An off-centre donor in a parabolic well and a perpendicular magnetic field

The confinement has ω_z = 0.1, and B = 3 lies along z. In effective atomic units and without spin, H = ½(p + A)² + 0.005(z − 0.5)² − 1/r, with A = (−1.5y, 1.5x, 0). Enclose E, the lowest level with L_z = m = 0, in the 3D continuum.

Bounds, including intermediate ones, are rounded outwards (lower ones down, upper ones up). Gaps and percentages come from the printed numbers.

In this sector H = H₀ − 1/r with H₀ = ½p² + 1.125ρ² + 0.005z² − 0.005z + 0.00125, where ρ² = x² + y². Its transverse frequency is 1.5. Its spectrum in the sector starts at E₀ = 1.5 + 0.5·0.1 = 1.55.

Dropping the harmonic terms leaves the Coulomb level n = 1, so E ≥ −1/2. By the diamagnetic inequality, 0.285(p + A)² − 1/r ≥ −0.5/0.57. The rest of H is at least 0.677, so E ≥ −0.201. Giving 0.31p² to the attraction puts its level n = 1 at −0.5/0.62. Then H₀ − 0.31p² starts at 1.55·√0.38 ≥ 0.955. Together, E ≥ 0.148. From above, the trial function e^(−λr) with nℓ = 1s has ⟨H⟩ = 0.5λ² − λ + 0.00125 + 2.255/λ², and λ = 1.8 gives E ≤ 0.518.

To prove E ≥ ε, show that H − ε has no negative eigenvalue. For a share t of the kinetic energy, write H − ε = [t(p² + λ²)/2 − 1/r] + W. The bracket is diagonal in the Sturmians, which are Coulomb functions with the common exponent λ and ⟨1/r⟩ = 1. Its entries are tλn − 1, with n = radial nodes + ℓ + 1, so only the first few are negative. If W ≥ 0, then W ≥ WP(PWP)⁻¹PW for any projector P (Aronszajn), and with P on a few Sturmians that leaves a finite matrix. For one function φ, with w = ⟨s, Wφ⟩ on each Sturmian s, the determinant changes sign, so that one negative eigenvalue is lifted, if ⟨φ, Wφ⟩ + Σw²/(tλn − 1) < 0. Sturmians left out of a table have w = 0.

Take t = 0.437, λ = 2 and ε = 0.285. Then H₀ − 0.2185p² starts at 1.55·√0.563 ≥ 1.1630. That is at least ε + tλ²/2 = 1.159, so W ≥ 0. For the single Sturmian φ with nℓ = 1s,
  Wφ = [1.126/r − 2.28375 + 1.125ρ² + 0.005z² − 0.005z]φ.
The table has each operator's element between s and φ at λ = 1. By scaling, w is their sum with the weights −2.28375/2 ≈ −1.14188, 1.125/2³ = 0.140625, 0.005/2³ = 0.000625 and −0.005/2² = −0.00125, plus 1.126 for s = φ.
s (nℓ) | overlap | ρ² | z² | z | w | tλn − 1 | w²/(tλn − 1)
1s | 1 | 2 | 1 | 0 | 0.26600 | −0.126 | −0.56156
2s | −√2/2 | −3√2 | −3√2/2 | 0 | 0.20948 | 0.748 | 0.058666
2p | 0 | 0 | 0 | √2 | −0.0017678 | 0.748 | 4.18e-6
3s | 0 | 2√3 | √3 | 0 | 0.48822 | 1.622 | 0.14695
3p | 0 | 0 | 0 | −√2/2 | 8.8388e-4 | 1.622 | 4.82e-7
3d | 0 | −√6 | √6 | 0 | −0.34293 | 1.622 | 0.072504
4s | 0 | −1 | −1/2 | 0 | −0.14094 | 2.496 | 0.0079584
4d | 0 | 1 | −1 | 0 | 0.14000 | 2.496 | 0.0078526
The last column and ⟨φ, Wφ⟩ = 0.26600 add up to −0.0016 < 0. That lifts the bracket's only negative entry, so E ≥ 0.285.

A mixture φ = Σ c·s does better, at t = 0.3, λ = 2.5 and ε = 0.31. Then H₀ − 0.15p² starts at 1.55·√0.7 ≥ 1.2968. That covers ε + tλ²/2 = 1.2475. With ⟨X⟩ for ⟨s, Xφ⟩ at λ = 2.5,
  w = ⟨s, Wφ⟩ = 1.75·n·c − 3.43375⟨1⟩ + 1.125⟨ρ²⟩ + 0.005⟨z²⟩ − 0.005⟨z⟩.
s (nℓ) | c | ⟨1⟩ | ⟨ρ²⟩ | ⟨z²⟩ | ⟨z⟩ | w | tλn − 1 | w²/(tλn − 1)
1s | 20 | 9.4142 | 3.5392 | 2.0047 | 0 | 6.6656 | −0.25 | −177.72
2s | −5 | −9.16696 | −8.10219 | −4.88248 | 0 | 4.8377 | 0.5 | 46.807
2p | 0 | 0 | 0 | 0 | 7.0878 | −0.035439 | 0.5 | 0.00251
3s | −1 | 1.2495 | 6.8556 | 4.7855 | 0 | −1.8040 | 1.25 | 2.6035
3p | 0 | 0 | 0 | 0 | −5.1184 | 0.025592 | 1.25 | 5.24e-4
3d | 1 | 1.2000 | −3.7215 | 6.4095 | 0 | −3.0251 | 1.25 | 7.3210
4s | 0 | 0.69282 | −1.1327 | −1.7421 | 0 | −3.6620 | 2 | 6.7051
4p | 0 | 0 | 0 | 0 | 0.55137 | −0.0027569 | 2 | 3.80e-6
4d | 0 | −0.48990 | 0.76485 | −4.0570 | 0 | 2.5224 | 2 | 3.1813
4f | 0 | 0 | 0 | 0 | 1.05163 | −0.0052582 | 2 | 1.38e-5
5s | 0 | 0 | −1.3216 | −0.13498 | 0 | −1.4875 | 2.75 | 0.805
5p | 0 | 0 | 0 | 0 | 0.31424 | −0.0015712 | 2.75 | 8.98e-7
5d | 0 | 0 | 1.2356 | 0.52409 | 0 | 1.3927 | 2.75 | 0.705
5f | 0 | 0 | 0 | 0 | −0.37181 | 0.0018591 | 2.75 | 1.26e-6
5g | 0 | 0 | −1.1242 | 1.1242 | 0 | −1.2591 | 2.75 | 0.576
6s | 0 | 0 | 0.51655 | 0.16227 | 0 | 0.58193 | 3.5 | 0.0968
6d | 0 | 0 | −0.50970 | 0.15050 | 0 | −0.57266 | 3.5 | 0.0937
6g | 0 | 0 | 0.35551 | −0.35551 | 0 | 0.39817 | 3.5 | 0.0453
Here Σ cw = 107.9 and the last column sums to −108.8. Their total is negative, so E ≥ 0.31.

Now P takes all Sturmians with n ≤ N. The upper bound is Rayleigh–Ritz's in the same shells, with its own λ, and both are checked in interval arithmetic.
N | functions | λ | t | lower | upper | gap/binding | seconds, given λ
1 | 1 | 2.1 | 0.41 | 0.286 | 0.52 | 0.19 | 0.03
2 | 3 | 2.9 | 0.246 | 0.306 | 0.422 | 0.096 | 0.02
3 | 6 | 2.3 | 0.348 | 0.327 | 0.355 | 0.023 | 0.03
5 | 15 | 2.3 | 0.346 | 0.3358 | 0.3409 | 0.0042 | 0.04
7 | 28 | 3 | 0.227 | 0.33883 | 0.33952 | 5.7e-4 | 0.04
10 | 55 | 4 | 0.1375 | 0.339213 | 0.339259 | 3.8e-5 | 0.06
14 | 105 | 3 | 0.2273 | 0.3392386 | 0.3392397 | 9.1e-7 | 0.1
The binding energy obeys 1.2107603 ≤ E₀ − E ≤ 1.2107614, and relative gaps use its lower end. The earlier lower bounds fall short of the best upper one by 69% (free atom), 45% (diamagnetic inequality), 16% (shared kinetic energy), 4.5% (one-function projection) and 2.4% (mixture). For a host like InP (mass 0.08, permittivity 12.5) the energy unit is 13.9 meV, so this level lies about 16.8 meV below E₀ at 28.9 T.

Perturbation theory from −1/2 adds 2.25625 at first order, and −18.22 (ℓ = 0), −5.625e-5 (ℓ = 1) and −1568/375 (ℓ = 2) at second order. Its total, −20.6, is below the best lower bound by 1730% of the binding energy.

Keeping only the lowest angular momenta, at N = 10 and the same λ, with t searched afresh:
max ℓ | its weight in ψ at N = 14 (uncertified) | lower | upper
0 | 0.9675 | 0.312 | 0.403
1 | 1.3e-5 | 0.312 | 0.403
2 | 0.0305 | 0.3367 | 0.3454
3 | 2.0e-6 | 0.3367 | 0.3454
4 | 0.0018 | 0.33886 | 0.34000

The best Ritz function's moments (uncertified), with the first trial's in brackets, are ⟨1/r⟩ ≈ 1.57 (1.80), ⟨ρ²⟩ ≈ 0.497 (0.617), ⟨z²⟩ ≈ 0.504 (0.309) and ⟨z⟩ ≈ 0.00540 (0).

Other levels, bounded the same way:
sector | level | lower | upper | level − E ≥ | ≤
m = −1 | 1 | 0.8028 | 0.8029 | 0.4635 | 0.4637
m = −2 | 1 | 0.9511 | 0.9512 | 0.6118 | 0.6120
m = −3 | 1 | 1.0312 | 1.0313 | 0.6919 | 0.6921

Varying B:
B | E₀ | binding at least | at most
1.05 | 0.575 | 0.8877 | 0.8879
2.1 | 1.1 | 1.0839 | 1.0840
3 | 1.55 | 1.2107 | 1.2108
4.2 | 2.15 | 1.3483 | 1.3484